Raising a lower bound with T1 and T2 operators, a few at a time: 4 electrons in 5 orbitals of ScH₂⁺, with one electron removed

ScH₂⁺, bent to 120°. It lies in the yz plane. Bond lengths in Å: Sc–H2, Sc–H3 1.78. We keep 4 electrons in 5 delocalized RHF/def2-SVP orbitals, named by their main parts, and freeze the other 18. Filled in the mean field: 1 = σ(Sc–H2) + σ(Sc–H3), 2 = σ(Sc–H2) − σ(Sc–H3). Empty: 3 = dz²(Sc), 4 = σ*(Sc–H2) − σ*(Sc–H3), 5 = σ*(Sc–H2) + σ*(Sc–H3).

Let a_p and b_p remove an up and a down electron from orbital p, and E_pq = a_p†a_q + b_p†b_q. Then H = Σ h_pq E_pq + ½ Σ (pq|rs) (E_pq E_rs − δ_qr E_ps) is defined by these rounded integrals, with h_pq = h_qp and (pq|rs) = (qp|rs) = (rs|pq). Any others are set to zero. That can drop small repulsion integrals, apart from their mean field, which we add to h. With that and the rounding, this H is only a model of the active space. Energies are in millihartree.
h11 = −1588, h22 = −1589, h33 = −1439, h44 = −1380, h55 = −1148, h13 = 21, h15 = 52, h24 = −46, h35 = 69
(11|11) = 358, (11|22) = 367, (11|33) = 316, (11|44) = 340, (11|55) = 320, (22|22) = 382, (22|33) = 340, (22|44) = 364, (22|55) = 330, (33|33) = 540, (33|44) = 476, (33|55) = 354, (44|44) = 485, (44|55) = 368, (55|55) = 331
(12|12) = 150, (13|13) = 8, (14|14) = 41, (15|15) = 60, (23|23) = 7, (24|24) = 70, (25|25) = 52, (34|34) = 14, (35|35) = 14, (45|45) = 35
(11|13) = −10, (11|15) = −41, (11|24) = −10, (11|35) = −15, (22|13) = −9, (22|15) = −43, (22|35) = −18, (33|15) = 48, (33|24) = 107, (33|35) = −33, (44|13) = −10, (44|15) = 26, (44|24) = 87, (44|35) = −33, (55|13) = −11, (55|15) = −7, (55|24) = 22, (55|35) = −18
(12|14) = −65, (12|23) = −8, (12|25) = −76, (12|34) = 13, (12|45) = 50, (13|24) = 3, (13|35) = 5, (14|23) = 8, (14|25) = 41, (14|34) = −2, (14|45) = −18, (15|24) = 51, (15|35) = −8, (23|25) = 4, (23|34) = 6, (24|35) = −14, (25|34) = −5, (25|45) = −31, (34|45) = 7

Here we take one electron away, and keep the same orbitals and geometry.

E₀ is the lowest energy of this finite-basis H for 3 electrons with total spin 1/2. ⟨H⟩ is linear in the moments γ_pq = ⟨E_pq⟩ and Γ(pq|rs) = ⟨E_pq E_rs⟩ − δ_qr γ_ps, the spin-free one- and two-electron reduced density matrices (RDMs). As H is real, we can take the state to be real, with γ_pq = γ_qp and Γ(pq|rs) = Γ(rs|pq) = Γ(qp|sr). Minimizing ⟨H⟩ over all values of the moments that meet a chosen set of necessary conditions is a semidefinite program, and gives a lower bound (the variational 2-RDM method, or bootstrap).

Our operators are the excitations E_pq, the triplet excitations M_pq = √6 b_p†a_q, the singlet pairs S_pq = b_q a_p + b_p a_q, the triplet pairs T_pq = √6 a_q a_p, the hole pairs S† and T†, and c_p = √2 a_p and c†. The square roots only clear fractions. Averaging a state over all directions of its spin leaves γ and Γ unchanged, so we always do so, for trial states too. Then γ and Γ determine the averages of our operators' products, through ⟨a_p†a_q⟩ = γ_pq/2, ⟨a_p†b_r†b_s a_q⟩ = [2Γ(pq|rs) + Γ(ps|rq)]/6 and ⟨a_p†a_r†a_s a_q⟩ = [Γ(pq|rs) − Γ(ps|rq)]/6, and the same with a and b exchanged.

The N-representability conditions that we impose are:
- Sum rules, two for the number of electrons and one for the total spin: Σ γ_pp = 3, Σ_r Γ(pq|rr) = 2γ_pq and Σ Γ(pq|qp) = 0.
- The square O†O has ⟨O†O⟩ ≥ 0 for every real combination O of the operators in a chosen basis, so that their moment matrix ⟨A†B⟩ is positive semidefinite. It has a block for each type of operator, and the constant 1 counts as type E. Complete blocks give the P (S, T), Q (S†, T†) and G (E, M) conditions.

For a cubic operator O, the three-body terms cancel in the anticommutator {O†, O} = O†O + OO†, which we take as its square. So ⟨{O†, O}⟩ ≥ 0 is one more condition on the same moments (Erdahl). Cubic operators in the basis get blocks of their own, with entries ⟨{A†, B}⟩. The blocks Ec and Ma hold the products E_pq c_r (spin 1/2) and M_pq a_r (spin 3/2), and if complete they give the T2 condition. Sc and Ta hold S_pq c_r (spin 1/2) and T_pq a_r (spin 3/2), and give T1. Not all are independent, as S_pq c_r + S_qr c_p + S_rp c_q = 0.

This H is small enough to diagonalize, so we do that first. To make a trial state, we take the main kets of the exact lowest state, and optimize and round their amplitudes. This trial state, which we don't normalize, gives an upper bound. In its kets, pq creates the singlet pair a_p†b_q† + a_q†b_p†, pp creates a_p†b_p†, and a lone p creates a_p†.
ψ = 500|11 2⟩ − 157|22 4⟩ + 82|11 4⟩ + 63|12 5⟩ − 55|15 4⟩ − 54|44 2⟩ − 51|13 2⟩ − 33|55 2⟩ − 22|14 5⟩ + 22|15 2⟩ − 18|12 3⟩ + 15|55 4⟩ + 12|35 2⟩ + 6|13 4⟩ + 6|25 3⟩
Its energy is U ≈ −3875.121. The orbitals hold 1.76, 1.04, 0.01, 0.14 and 0.05 electrons. By the gap we mean U minus the lower bound, and by a gain or loss a rise or fall of the lower bound. We also use E₀ to judge our progress and decide when to stop.

We start with every linear and quadratic operator in the basis. The bound is then −3878.057.

At each step we look for single operators or small groups that would rule out the current minimizer, and shortlist them, mainly by cheap estimates that use ψ. We try each candidate by solving again, and keep the one that raises the bound most per operator. Those that we show or work through are picked afterwards: the winner, and a sample that favours large gains and violations. Choices are made before rounding, and ties or very near ties are broken arbitrarily. Gains, losses and computed bounds follow from the rounded gaps, so a very small gain or loss shows as zero. Moments, matrix entries, weights and other diagnostics are each rounded from unrounded values, so they can disagree in the last digits, or show as zero when small. Numbers are computed in floating point unless they are called proved. Proved bounds are rounded outwards, and the windows between them come from the printed numbers. By the minimizer we mean the optimal moments, taken near their analytic centre if they aren't unique.

The dual solution is a certificate: it writes ⟨H⟩ as the bound plus nonnegative terms, such as weighted squares. A term's slack is its value in ψ, so the slacks add up to the gap and show where the bound, or ψ, falls short. In a tight certificate, an operator's square can therefore have a large weight only if the operator nearly annihilates ψ. A certificate's split into squares isn't unique, so squares that we quote in different places can come from different splits.

Step 1. The gap is 2.936. We try 14 candidates, and show 5.
Slack in each block or other part of the certificate, leaving out any that rounds to zero: E 0.51, M 0.68, S 0.87, S† 0.70, T 0.18.
Terms with most slack, taking at most one from each block: the square of M15 + 0.71 M24 − 0.42 M55 − 0.36 M44 + … with weight 16 has 0.6; the square of S11† + 0.85 S22† − 0.38 S15† − 0.34 S24† + … with weight 36 has 0.5; the square of S24 − 0.56 S13 + 0.43 S35 − 0.42 S55 + … with weight 16 has 0.42.
Gains from some candidates: M12a4, M41a2 and M41a4 → 0.079; M12a4, M41a2, M41a4 and M44a5 → 0.130; S12c4, S22c1 and S25c4 → 0.188; S12c4 and S25c4 → 0.037; S12c4, S25c4, S44c1 and S44c5 → 0.434.
A larger group can help where its members can't. So when progress is slow, we may also add many of a block's operators at once, and repeatedly drop those that the certificate needs least. Of the groups along the way that are small enough for one step (never over 14) and keep over 15% of the gain that the pruning starts with, we take the one that gains most per operator. Blocks that are hardly violated or lack fewer than four operators are left out. A dash means that the operators added gain too little to be worth pruning, or that pruning left no such group. In block Ec the pruning starts from only 64 of the missing operators.
block | lowest eigenvalue if complete | missing operators | gain from all | group left by pruning | its gain | per operator
Ec | −0.049 | 125 | 1.441 | E12c2, E12c4, E14c2, E14c4, E21c4, E23c4, E25c4, E41c2, E41c4, E42c1, E44c1 | 0.496 | 0.045
Ma | −0.082 | 50 | 0.688 | M11a5, M12a4, M21a2, M41a2, M41a4, M42a5, M51a5, M52a4 | 0.490 | 0.061
Sc | −0.052 | 50 | 1.925 | S11c4, S12c5, S22c4, S45c1, S55c2 | 0.513 | 0.103
We keep S12c4, S25c4, S44c1 and S44c5.

If a square averages to −v at the minimizer, forcing it up to zero should raise the bound by about kv²/2, where k is its stiffness. A new operator often gains more than that, since it allows other squares too. One extra solve gives the stiffness of every square: 1/k = gᵀ(∇²Φ)⁻¹g, where g is the gradient of that average with respect to the independent moments, and Φ = −μ Σ log det is the interior-point solver's barrier, summed over the blocks and scalar inequalities, at the central path's point with μ = gap/200.

Step 2. The gap is 2.502. We try 22 candidates, and show 7.
The minimizer has Γ(14|41) = 0.02 (−0.04 in ψ; coefficient 41 in ⟨H⟩, counting every term with this moment) and Γ(44|44) = 0.06 (0.02 in ψ). For A = M41a4, B = M12a4 and C = M41a2,
⟨{A†, A}⟩ = 3γ44 − Γ(11|44) − 2Γ(14|41) − 3Γ(44|44) = 0.191
⟨{A†, B}⟩ = −3Γ(12|14) = −0.519, ⟨{B†, B}⟩ = 3γ11 − 2Γ(11|22) − 2Γ(11|44) − Γ(12|21) − Γ(14|41) + Γ(22|44) − Γ(24|42) = 1.58
⟨{A†, C}⟩ = Γ(11|24) − Γ(12|41) − 3Γ(24|44) = 0.42, ⟨{B†, C}⟩ = 3Γ(14|14) = −0.32, ⟨{C†, C}⟩ = 3γ44 + Γ(11|22) − 2Γ(11|44) − Γ(12|21) − Γ(14|41) − 2Γ(22|44) − Γ(24|42) = 2.56
So O = A + 0.3B − 0.1C has ⟨{O†, O}⟩ = −0.017, against 0.10 in ψ.
Adding M12a4, M41a2 and M41a4 would give the enlarged matrix the lowest eigenvalue −0.018, whose eigenvector's square has stiffness 78, which suggests a gain of 0.013. They gain 0.012, though none of them helps alone.
Other candidates:
add | lowest eigenvector of the enlarged matrix | eigenvalue −v | eigenvector's square in ψ | k | kv²/2 | gain
S14c2 | S12c4 − 0.2 S25c4 + 0.2 S14c2 + 0.07 S44c1 + … | −0.0026 | 0.0034 | 21000 | 0.071 | 0.094
S14c2, S22c1, S23c4 | 0.9 S12c4 − 0.3 S14c2 − 0.2 S25c4 + 0.1 S44c1 + … | −0.012 | 0.0063 | 6400 | 0.46 | 0.555
S22c1 | S12c4 − 0.2 S25c4 + 0.09 S44c1 − 0.08 S22c1 + … | −0.0075 | 0.0042 | 18000 | 0.51 | 0.330
S22c5 | S12c4 − 0.2 S25c4 + 0.1 S44c1 + 0.08 S22c5 + … | −0.0012 | 0.0036 | 60000 | 0.043 | 0.041
S23c4 | S12c4 − 0.2 S25c4 + 0.1 S44c1 − 0.04 S23c4 + … | −0.0018 | 0.0026 | 12000 | 0.019 | 0.038
S24c1 | 0.9 S12c4 − 0.2 S24c1 − 0.2 S25c4 + 0.08 S44c1 + … | −0.0038 | 0.0053 | 7100 | 0.051 | 0.094
We keep S22c1.

Step 3. The gap is 2.172. We try 21 candidates, and show 7.
Slack by part: E 0.39, M 0.38, S 0.57, S† 0.37, T 0.21, Sc 0.25.
Terms with most slack: the square of S11† + 0.95 S22† − 0.42 S15† − 0.3 S24† + … with weight 30 has 0.36; the square of M15 + 0.68 M24 − 0.48 M55 − 0.34 M53 + … with weight 16 has 0.27.
add | eigenvector | −v | in ψ | k | kv²/2 | gain
S11c3 | S12c4 − 0.2 S25c4 + 0.1 S44c1 + 0.06 S11c3 + … | −0.0020 | 0.0044 | 48000 | 0.10 | 0.088
S14c2, S22c5, S23c4 | 0.9 S12c4 − 0.3 S14c2 − 0.2 S25c4 − 0.1 S22c1 + … | −0.010 | 0.0090 | 2600 | 0.13 | 0.289
S23c4 | S12c4 − 0.2 S25c4 + 0.1 S44c1 − 0.07 S23c4 + … | −0.0068 | 0.0071 | 4000 | 0.092 | 0.153
S24c1 | S12c4 − 0.2 S25c4 + 0.1 S24c1 + 0.1 S44c1 + … | −0.00055 | 0.0043 | 51000 | 0.008 | 0.020
S24c3 | S12c4 − 0.2 S25c4 + 0.1 S44c1 + 0.05 S24c3 + … | −0.0025 | 0.0053 | 37000 | 0.12 | 0.108
S34c2 | S12c4 − 0.2 S25c4 + 0.1 S44c1 + 0.03 S34c2 + … | −0.0010 | 0.0047 | 82000 | 0.041 | 0.046
S55c1 | S12c4 − 0.2 S25c4 + 0.1 S44c1 − 0.019 S55c1 + … | −0.00067 | 0.0039 | 140000 | 0.031 | 0.036
We keep S23c4. The new certificate has S23c4 in the square of S12c4 − 0.2 S25c4 + 0.1 S44c1 − 0.03 S23c4 + …, with weight 58, and its cross terms with S23c4 supply 6.6 of the coefficient 42 of γ13 in ⟨H⟩.

Step 4. The gap is 2.019. We try 22 candidates, and show 6.
add | eigenvector | −v | in ψ | k | kv²/2 | gain
S14c2 | 0.9 S12c4 − 0.4 S14c2 − 0.2 S25c4 − 0.2 S22c1 + … | −0.0030 | 0.0082 | 4200 | 0.019 | 0.072
S14c2, S22c3 | 0.7 S14c2 − 0.6 S12c4 + 0.2 S22c1 − 0.2 S44c1 + … | −0.0056 | 0.013 | 1100 | 0.017 | 0.080
S22c5 | S12c4 − 0.2 S25c4 + 0.09 S44c1 + 0.07 S22c5 + … | −0.0013 | 0.0014 | 110000 | 0.093 | 0.073
S24c1 | 0.9 S12c4 + 0.2 S24c1 − 0.2 S25c4 + 0.1 S44c1 + … | −0.0017 | 0.0038 | 22000 | 0.032 | 0.072
S45c2 | S12c4 − 0.2 S25c4 + 0.1 S44c1 + 0.023 S45c2 + … | −0.00040 | 0.0026 | 310000 | 0.025 | 0.024
S55c1 | S12c4 − 0.2 S25c4 + 0.1 S44c1 − 0.018 S55c1 + … | −0.00063 | 0.0024 | 180000 | 0.036 | 0.034
We keep S22c5. The new certificate has S22c5 in the square of S12c4 − 0.21 S25c4 + 0.1 S44c1 + 0.07 S22c5 + …, with weight 58, and its cross terms with S22c5 supply 16 of the coefficient 100 of Γ(12|45) in ⟨H⟩.

Step 5. The gap is 1.946. We try 22 candidates, and show 6.
add | eigenvector | −v | in ψ | k | kv²/2 | gain
S11c5 | S12c4 − 0.2 S25c4 + 0.1 S22c5 + 0.06 S11c5 + … | −0.00041 | 0.0015 | 89000 | 0.007 | 0.018
S11c5, S14c2, S55c1 | 0.6 S22c5 + 0.5 S14c2 + 0.4 S11c5 + 0.2 S22c1 + … | −0.010 | 0.032 | 1000 | 0.050 | 0.124
S14c2 | 0.8 S12c4 − 0.5 S14c2 − 0.2 S25c4 − 0.2 S22c1 + … | −0.0031 | 0.0079 | 3200 | 0.015 | 0.063
S14c2, S22c3 | 0.8 S14c2 − 0.5 S12c4 + 0.2 S22c1 − 0.2 S44c1 + … | −0.0070 | 0.016 | 690 | 0.017 | 0.068
S14c2, S22c3, S45c2 | 0.9 S14c2 − 0.3 S12c4 + 0.2 S22c1 − 0.2 S44c1 + … | −0.012 | 0.028 | 510 | 0.037 | 0.079
S24c1 | 0.9 S12c4 + 0.3 S24c1 − 0.2 S25c4 − 0.1 S22c1 + … | −0.0017 | 0.0032 | 19000 | 0.027 | 0.063
We keep S14c2.

Step 6. The gap is 1.883. We try 25 candidates, and show 5.
Gains from some candidates: S11c5 and S22c3 → 0.009; S11c5, S22c3 and S55c1 → 0.106; S11c5 and S55c1 → 0.061; S15c3 and S22c3 → 0.023; S22c3 → 0.005.
We again add many operators at once and prune them. In block Ec the pruning starts from only 64 of the missing operators.
block | lowest eigenvalue if complete | missing operators | gain from all | group left by pruning | its gain | per operator
Ec | −0.029 | 125 | 0.863 | E11c2, E11c4, E12c1, E14c1, E14c5, E22c4, E24c2, E24c4, E41c1, E42c2, E42c4, E44c2, E51c4, E54c1 | 0.144 | 0.010
Ma | −0.038 | 50 | 0.542 | M11a5, M12a4, M21a2, M21a4, M41a2, M41a4, M42a5, M44a5, M51a5, M52a4 | 0.429 | 0.043
Sc | −0.030 | 42 | 0.872 | S11c2, S11c4, S15c4, S22c4, S44c2, S55c4 | 0.380 | 0.063
We keep S11c2, S11c4, S15c4, S22c4, S44c2 and S55c4.

Step 7. The gap is 1.503. We try 40 candidates, and show 10.
Terms with most slack: the square of M15 + 0.7 M24 − 0.39 M55 + 0.26 M11 + … with weight 22 has 0.24; the square of S33 − 0.8 S24 − 0.61 S15 + 0.49 S44 + … with weight 17 has 0.24.
add | eigenvector | −v | in ψ | k | kv²/2 | gain
S13c2 | 0.7 S22c4 + 0.7 S11c4 − 0.3 S15c4 + 0.09 S13c2 + … | −0.0013 | 0.0062 | 23000 | 0.019 | 0.033
S13c4 | 0.8 S11c4 + 0.4 S22c4 − 0.2 S15c4 − 0.1 S13c4 + … | −0.0040 | 0.0056 | 560 | 0.004 | 0.038
S13c4, S25c1, S33c4 | 0.9 S11c4 + 0.3 S22c4 − 0.3 S15c4 + 0.2 S44c2 + … | −0.012 | 0.014 | 260 | 0.019 | 0.162
S13c4, S33c4 | 0.9 S11c4 + 0.4 S22c4 − 0.2 S15c4 + 0.2 S44c2 + … | −0.0083 | 0.0089 | 340 | 0.012 | 0.102
S14c5 | 0.8 S22c4 + 0.6 S11c4 − 0.3 S15c4 + 0.04 S14c5 + … | −0.0010 | 0.0069 | 42000 | 0.021 | 0.028
S15c2 | 0.7 S22c4 + 0.6 S11c4 − 0.3 S15c4 − 0.2 S15c2 + … | −0.0031 | 0.0046 | 20000 | 0.10 | 0.085
S23c1 | 0.7 S11c4 + 0.6 S22c4 − 0.3 S15c4 − 0.2 S23c1 + … | −0.0038 | 0.0062 | 3600 | 0.026 | 0.076
S23c1, S25c1 | 0.8 S11c4 + 0.5 S22c4 − 0.3 S15c4 + 0.2 S25c1 + … | −0.0070 | 0.011 | 1800 | 0.044 | 0.136
S25c1 | 0.7 S11c4 + 0.6 S22c4 − 0.3 S15c4 + 0.2 S25c1 + … | −0.0022 | 0.0056 | 12000 | 0.029 | 0.050
S35c4 | 0.7 S22c4 + 0.6 S11c4 − 0.3 S15c4 − 0.01 S35c4 + … | −0.00035 | 0.0061 | 44000 | 0.003 | 0.006
We keep S15c2.

Step 8. The gap is 1.418. We try 40 candidates, and show 6.
add | eigenvector | −v | in ψ | k | kv²/2 | gain
S13c2 | 0.7 S22c4 + 0.6 S11c4 − 0.3 S15c4 + 0.1 S13c2 + … | −0.0015 | 0.0045 | 19000 | 0.021 | 0.041
S13c4 | 0.8 S11c4 + 0.5 S22c4 − 0.3 S15c4 − 0.08 S13c4 + … | −0.0027 | 0.0032 | 1400 | 0.005 | 0.031
S23c1 | 0.7 S11c4 + 0.6 S22c4 − 0.3 S15c4 − 0.2 S23c1 + … | −0.0032 | 0.0054 | 4400 | 0.023 | 0.068
S24c5, S34c2, S44c3 | 0.9 S14c2 + 0.2 S22c1 − 0.2 S44c1 + 0.1 S22c5 + … | −0.0055 | 0.015 | 430 | 0.007 | 0.022
S33c4 | 0.7 S22c4 + 0.6 S11c4 − 0.3 S15c4 + 0.016 S33c4 + … | −0.0017 | 0.0056 | 18000 | 0.026 | 0.040
S44c3 | 0.9 S12c4 − 0.2 S14c2 − 0.2 S25c4 − 0.009 S44c3 + … | −0.00038 | 0.0028 | 83000 | 0.006 | 0.016
We keep S23c1.

Step 9. The gap is 1.350. We try 40 candidates, and show 10.
Slack by part: E 0.26, M 0.34, S 0.39, T 0.09, Sc 0.27.
add | eigenvector | −v | in ψ | k | kv²/2 | gain
S12c3, S25c1, S25c3 | 0.7 S11c4 + 0.5 S22c4 − 0.3 S15c4 + 0.2 S25c1 + … | −0.0024 | 0.0075 | 7900 | 0.023 | 0.049
S13c4 | 0.7 S11c4 + 0.6 S22c4 − 0.3 S15c4 − 0.024 S13c4 + … | −0.00023 | 0.0032 | 45000 | 0.001 | 0.004
S22c3, S24c5 | 0.9 S14c2 + 0.2 S22c1 + 0.2 S22c5 − 0.2 S44c1 + … | −0.0074 | 0.020 | 540 | 0.015 | 0.016
S23c5 | 0.7 S22c4 + 0.7 S11c4 − 0.3 S15c4 + 0.012 S23c5 + … | −0.00020 | 0.0044 | 150000 | 0.003 | 0.007
S25c1 | 0.7 S11c4 + 0.6 S22c4 − 0.3 S15c4 + 0.1 S25c1 + … | −0.00038 | 0.0050 | 52000 | 0.004 | 0.009
S25c1, S25c3 | 0.7 S11c4 + 0.5 S22c4 − 0.3 S15c4 + 0.2 S25c1 + … | −0.0021 | 0.0072 | 11000 | 0.024 | 0.048
S25c3 | 0.7 S11c4 + 0.6 S22c4 − 0.3 S15c4 − 0.03 S25c3 + … | −0.00093 | 0.0041 | 72000 | 0.031 | 0.029
S33c2 | 0.7 S11c4 + 0.6 S22c4 − 0.3 S15c4 − 0.012 S33c2 + … | −0.00035 | 0.0042 | 160000 | 0.010 | 0.012
S33c4 | 0.7 S11c4 + 0.7 S22c4 − 0.3 S15c4 + 0.015 S33c4 + … | −0.0015 | 0.0055 | 20000 | 0.023 | 0.037
S34c2, S44c3 | 0.9 S14c2 + 0.2 S22c1 − 0.2 S44c1 − 0.09 S34c2 + … | −0.0056 | 0.012 | 540 | 0.008 | 0.023
We keep S33c4.

Step 10. The gap is 1.313. We try 35 candidates, and show 7.
Gains from some candidates: S12c3, S25c1 and S25c3 → 0.052; S13c4 → 0.016; S22c3 → 0.003; S25c1 and S25c3 → 0.048; S25c3 → 0.027; S34c2 → 0.001; S44c3 → 0.016.
We again add many operators at once and prune them. In block Ec the pruning starts from only 64 of the missing operators.
block | lowest eigenvalue if complete | missing operators | gain from all | group left by pruning | its gain | per operator
Ec | −0.022 | 125 | 0.549 | E12c2, E12c4, E14c4, E21c4, E23c4, E25c4, E41c2, E41c4, E42c1, E44c1, E51c1, E52c2, E52c4, E54c2 | 0.167 | 0.012
Ma | −0.019 | 50 | 0.434 | M11a5, M12a4, M21a2, M21a4, M41a2, M41a4, M42a5, M44a5, M51a5, M52a4 | 0.318 | 0.032
Sc | −0.022 | 33 | 0.302 | S11c3, S11c5, S44c3, S55c1 | 0.051 | 0.013
We keep M11a5, M12a4, M21a2, M21a4, M41a2, M41a4, M42a5, M44a5, M51a5 and M52a4.

Step 11. The gap is 0.995. We try 52 candidates, and show 5.
Slack by part: E 0.16, M 0.03, S 0.28, T 0.06, Ma 0.20, Sc 0.27.
Gains from some candidates: M32a4, M42a3 and M43a4 → 0.016; S11c3 → 0.009; S22c3 → 0.023; S25c3 → 0.028; S34c2 → 0.012.
We again add many operators at once and prune them. In block Ec the pruning starts from only 64 of the missing operators.
block | lowest eigenvalue if complete | missing operators | gain from all | group left by pruning | its gain | per operator
Ec | −0.013 | 125 | 0.338 | E12c2, E12c4, E14c4, E21c4, E25c4, E41c2, E41c4, E42c1, E44c1, E45c4, E51c1, E52c2, E52c4, E54c2 | 0.052 | 0.0037
Ma | −0.0041 | 40 | 0.116 | M11a2, M11a4, M12a5, M14a5, M21a5, M22a4, M22a5, M31a4, M41a5, M42a4, M51a2, M51a4, M52a5, M54a5 | 0.063 | 0.0045
Sc | −0.027 | 33 | 0.160 | S22c3, S25c3 | 0.050 | 0.025
We keep S25c3.

In tables, O combines the new operators, and perhaps some already in the basis, so that its square has a negative average at the minimizer.

Steps 12 to 16, showing only what we keep:
step | gap | add | O | ⟨{O†, O}⟩ | in ψ | gain
12 | 0.967 | S22c3 | S14c2 + 0.3 S22c1 − 0.17 S44c1 − 0.1 S22c3 + 0.1 S25c4 + 0.04 S23c4 | −0.0041 | 0.018 | 0.022
13 | 0.945 | S55c2 | (no short one found with round coefficients and a sizeable violation) | – | – | 0.017
14 | 0.928 | S34c2, S44c3 | S14c2 + 0.3 S22c1 − 0.2 S44c1 + 0.09 S25c4 − 0.08 S34c2 + 0.03 S44c3 | −0.0050 | 0.014 | 0.028
15 | 0.900 | S24c5 | (no short one found with round coefficients and a sizeable violation) | – | – | 0.014
16 | 0.886 | S13c4 | (no short one found with round coefficients and a sizeable violation) | – | – | 0.015

At steps 4, 9, 12 and 14 we also tried adding many operators at once and pruning them, but got no better small group. With 34 operators added, the bound is −3875.992 and the gap is 0.871. We stop here, after trying two more steps and undoing them, because they gain little per operator. The first one's best candidate, M53a5, would gain only 0.008. Adding many operators at once and pruning them gives no better small group.

To judge what completing one block would gain, we can add up kv²/2 over the negative eigenvectors that it would have at the last minimizer:
block | lowest eigenvalue | Σ kv²/2 | gain
Ec | −0.0073 | 0.35 | 0.309
Ma | −0.0029 | 0.025 | 0.088
Sc | −0.0021 | 0.014 | 0.036
Ta | 0.045 | 0 | 0.000
Completing every cubic block would leave a gap of 0.446.

To see which of the first 15 choices still matter, we take each out of the final basis in turn:
operators | gain when added | loss if removed now
S12c4, S25c4, S44c1, S44c5 | 0.434 | 0.741
S22c1 | 0.330 | 0.149
S23c4 | 0.153 | 0.030
S22c5 | 0.073 | 0.103
S14c2 | 0.063 | 0.051
S11c2, S11c4, S15c4, S22c4, S44c2, S55c4 | 0.380 | 0.487
S15c2 | 0.085 | 0.074
S23c1 | 0.068 | 0.042
S33c4 | 0.037 | 0.049
M11a5, M12a4, M21a2, M21a4, M41a2, M41a4, M42a5, M44a5, M51a5, M52a4 | 0.318 | 0.298
S25c3 | 0.028 | 0.027
S22c3 | 0.022 | 0.035
S55c2 | 0.017 | 0.012
S34c2, S44c3 | 0.028 | 0.035
S24c5 | 0.014 | 0.017

The sum-of-squares certificate for the conditions that we chose, rounded to rational numbers and verified in exact arithmetic, proves E₀ ≥ −3875.992. These are some of its main squares:
weight | operator | slack
82 | E15 + 0.53 E24 − 0.29 E22 + 0.69 + … | 0.09
27 | E14 + 0.91 E25 − 0.64 E12 − 0.42 E21 + … | 0.05
62 | S12c4 − 0.21 S25c4 + 0.11 S22c5 + 0.1 S44c1 + … | 0.07
27 | M51a5 + 0.61 M42a5 + 0.55 M41a4 + 0.43 M52a4 + … | 0.21
18 | S11c4 + 0.9 S22c4 − 0.42 S15c4 − 0.19 S15c2 + … | 0.11
4.8 | S14c2 + 0.28 S22c1 − 0.18 S44c1 + 0.1 S25c4 + … | 0.05
To see why M51a5 and M52a4 go together, note that M51a5|12 5⟩ = M52a4|22 4⟩. These kets have amplitudes 63 and −157 in ψ, so they cancel in M51a5 + 0.4 M52a4. Its square averages to 0.053 in ψ, against 0.091 for M51a5 alone.
Note that S11c4|11 4⟩ = S22c4|22 4⟩. These kets have amplitudes 82 and −157 in ψ, so they cancel in S11c4 + 0.52 S22c4. Its square averages to 0.23 in ψ, against 0.46 for S11c4 alone.
Note that (S14c2)†|12 5⟩ = −(S25c4)†|11 2⟩. These kets have amplitudes 63 and 500 in ψ, so they cancel in the adjoint of S14c2 + 0.13 S25c4. Its square averages to 0.025 in ψ, against 0.045 for S14c2 alone.

With the trial state, we have proved −3875.992 ≤ E₀ ≤ −3875.120, a window of 0.872. Our earlier diagonalization gave E₀ ≈ −3875.179, so the lower bound is off by 0.813 and the upper by 0.059.